Building the Kantorovich potential of five electrons on 11 sites of a triangular lattice

A finite lattice model has five electrons, at most one per site. Along two unit vectors at 60°, the sites are A (2,0), B (1,1), C (2,1), D (3,1), E (2,2), F (3,2), G (1,3), H (2,3), J (0,4), K (1,4), L (2,4):

   A
  B C D
     E F
    G H
   J K L

The Coulomb pair energy 60/r is rounded to w = 60, 35, 30, 23, 20, 17, 17, 15 at squared distances r² = 1, 3, 4, 7, 9, 12, 13, 16. The mean occupations are ρ = A 0.2, B 0.2, C 0.4, D 0.9, E 0.6, F 0.4, G 0.9, H 0.4, J 0.4, K 0.4, L 0.2. A plan is a mixture of configurations (lists of occupied sites) with these means, and V is the least mean repulsion of any plan. No quantum state with these occupations has less.

The pair energies are
   B  C  D  E  F  G  H  J  K  L
A 60 60 35 30 23 23 20 17 17 15
B    60 30 35 23 30 23 23 20 17
C       60 60 35 35 30 23 23 20
D          60 60 30 35 20 23 23
E             60 60 60 30 35 30
F                35 60 23 30 35
G                   60 60 60 35
H                      35 60 60
J                         60 30
K                            60

Given any potential u on the sites, call a configuration's repulsion minus its sum of u its net energy. If c is the lowest of the 462 net energies, averaging gives V ≥ c + Σ u_i ρ_i. Start from the potential of ρ less the one unit of charge nearest the site (its own first), rounded: u = A 97, B 107, C 158, D 154, E 201, F 161, G 175, H 180, J 124, K 148, L 111. The lowest is BDEHJ, with c = 351 − 107 − 154 − 201 − 180 − 124 = −415, so V ≥ −415 + 788.1 = 373.1.

If every lowest configuration has at most k electrons in a set S, but ρ(S) > k, raising u on S by δ gains δ(ρ(S) − k), until a fuller configuration ties. Each step scans many sets for an S with a large gain. It lists the configurations that are lowest, then one that ties with them soonest and its present net energy.
1. S = DG has ρ = 1.8 but gets 1 from BDEHJ. CDFGK has 2 there, at 391 − 158 − 154 − 161 − 175 − 148 = −405, so δ = 10. Now u = (97, 107, 158, 164, 201, 161, 185, 180, 124, 148, 111), c = −425, V ≥ 381.1.
2. S = DEFGHJKL has ρ = 4.2 but gets 4 from BDEHJ, CDFGK. DEGJL has 5 there, at 378 − 164 − 201 − 185 − 124 − 111 = −407, so δ = 18. Now u = (97, 107, 158, 182, 219, 179, 203, 198, 142, 166, 129), c = −497, V ≥ 384.7.
3. S = ABCEFGHL has ρ = 3.3 but gets 3 from BDEHJ, CDFGK, DEGJL. CEFGK has 4 there, at 433 − 158 − 219 − 179 − 203 − 166 = −492, so δ = 5. Now u = (102, 112, 163, 182, 224, 184, 208, 203, 142, 166, 134), c = −512, V ≥ 386.2.
4. S = GH has ρ = 1.3 but gets 1 from BDEHJ, CDFGK, CEFGK, DEGJL. CDGHJ has 2 there, at 388 − 163 − 182 − 208 − 203 − 142 = −510, so δ = 2. Now u = (102, 112, 163, 182, 224, 184, 210, 205, 142, 166, 134), c = −514, V ≥ 386.8.
5. S = ADEFGH has ρ = 3.4 but gets 3 from BDEHJ, CDFGK, CDGHJ, CEFGK, DEGJL. ADEHJ has 4 there, at 342 − 102 − 182 − 224 − 205 − 142 = −513, so δ = 1. Now u = (103, 112, 163, 183, 225, 185, 211, 206, 142, 166, 134), c = −517, V ≥ 387.2.
6. S = ABCDEG has ρ = 3.2 but gets 3 from ADEHJ, AEFGK, BDEHJ, CDFGK, CDGHJ, CEFGK, DEFGK, DEGHJ, DEGJL. ADEGH has 4 there, at 413 − 103 − 183 − 225 − 211 − 206 = −515, so δ = 2. Now u = (105, 114, 165, 185, 227, 185, 213, 206, 142, 166, 134), c = −523, V ≥ 387.6.

The lowest configurations can now be mixed into ρ, and such a plan attains the bound:
probability | configuration | repulsion | sum of u
0.3 | CDGHJ | 60 + 35 + 30 + 23 + 30 + 35 + 20 + 60 + 60 + 35 = 388 | 911
0.2 | DEFGK | 60 + 60 + 30 + 23 + 60 + 60 + 35 + 35 + 30 + 60 = 453 | 976
0.1 | ADEGL | 35 + 30 + 23 + 15 + 60 + 30 + 23 + 60 + 30 + 35 = 341 | 864
0.1 | AEFGK | 30 + 23 + 23 + 17 + 60 + 60 + 35 + 35 + 30 + 60 = 373 | 896
0.1 | BDEGL | 30 + 35 + 30 + 17 + 60 + 30 + 23 + 60 + 30 + 35 = 350 | 873
0.1 | BDEHJ | 30 + 35 + 23 + 23 + 60 + 35 + 20 + 60 + 30 + 35 = 351 | 874
0.1 | CDFGK | 60 + 35 + 35 + 23 + 60 + 30 + 23 + 35 + 30 + 60 = 391 | 914
Hence V = 0.3·388 + 0.2·453 + 0.1·341 + 0.1·373 + 0.1·350 + 0.1·351 + 0.1·391 = 387.6, which is 68.26 below the mean field, Σ_{i<j} w_ij ρ_i ρ_j = 455.86. Relative to that 68.26, the gap was 21% initially, 9.5% after step 1, 2.1% after step 3 and 0.59% after step 5.

A state with this density exceeds V by its mean net energy above c. The next configurations are BDEGH (1 above), BDEGK (1 above), BDFGK (1 above), CDGHK (4 above), CEFGL (4 above) and ADFGK (5 above), which ties with one other. So any state with this density, quantum or classical, whose repulsion is at most 387.7 has at least 90% of its probability on the 13 lowest ones.